Frustrating spins 1/2 on a 12-site fragment of the face-centred cubic lattice

All 12 sites have spin s = 1/2. H = Σ J Sᵢ·Sⱼ over 21 bonds:
J = 4 on 2–4, 5–7, 5–9, 6–9, 7–10, 8–11
J = 1 on 1–5, 2–5, 2–6, 3–6, 4–7, 5–8, 8–10, 9–11, 10–12
J = x on 2–3, 2–7, 5–6, 5–10, 8–9, 8–12
As x rises from 0, bound the first point x* at which the ground state's total spin changes.

Bounds are rounded outwards (lower ones down, upper ones up), and the intercepts and slopes of the states' lines are rounded up.

Write H = A + xB. For x ≤ 0, Lieb–Mattis applies to the sublattices {1,2,3,7,8,9,12} and {4,5,6,10,11}, of spins 7×1/2 = 7/2 and 5×1/2 = 5/2, so S = 1. Let E be the lowest energy with S = 1, and F that of the other 6 sectors. Certified diagonalization (<0.1 s) gives, at x = 0:
S | multiplets | energy ≥ | slope ⟨B⟩ ≤
0 | 132 | −14.570 | 0.592
1 | 297 | −14.828 | 0.757
2 | 275 | −13.748 | 0.607
3 | 154 | −9.992 | 0.935
4 | 54 | −5.546 | 1.155
The 2 sectors left out have energy ≥ −0.118.

Split B into solvable pieces, with S(…) summing spins:
  S₂·S(3,7) ≥ −(1/2)×(1 + 1) = −1; likewise S₈·S(9,12)
  S₅·S(6,10) ≥ −(1/2)×(1 + 1) = −1
So B ≥ −2×1 − 1 = −3. By Weyl, F ≥ −14.57 − 3x while E's state at x = 0 gives E ≤ −14.827 + 0.757x, so x* ≥ 0.257/3.757 ≥ 0.0684.

E and F are concave, so they lie above their chords and below their states' lines ⟨A⟩ + x⟨B⟩. The spin holds while one of E's lines is under F's chords, and has changed once one of F's lines is under E's chords.
x = 2: E ≥ −14.09 with line −13.87 − 0.109x, and F ≥ −14.005 (S = 0) with line −13.801 − 0.101x.
  −14.827 + 0.757x minus F's chord is −0.257 at 0 and 0.692 at 2, so x* ≥ 2×0.257/0.949 ≥ 0.54.
x = 1: E ≥ −14.24 with line −14.632 + 0.393x, and F ≥ −14.115 (S = 0) with line −14.415 + 0.302x.
  [0, 1] is safe: at worst, where two of E's lines meet at 0.195/0.364, −14.421 < −14.327.
  −14.632 + 0.393x minus F's chord is −0.124 at 1 and 0.159 at 2, so x* ≥ 1 + 1×0.124/0.283 ≥ 1.43.
x = 1.5: E ≥ −14.102 with line −14.334 + 0.156x, and F ≥ −14.009 (S = 0) with line −14.18 + 0.115x.
  [1, 1.5] is safe: at worst, where two of E's lines meet at 0.298/0.237, −14.137 < −14.061.
  [1.5, 2] is safe: at worst, where two of E's lines meet at 0.464/0.265, −14.060 < −14.007.

So S = 1 for every x up to 2, and x* is larger, if it exists. Classical spins start to cant near 0.616. Further diagonalization finds a ground state with S = 1 at x = 3, 5 and 10.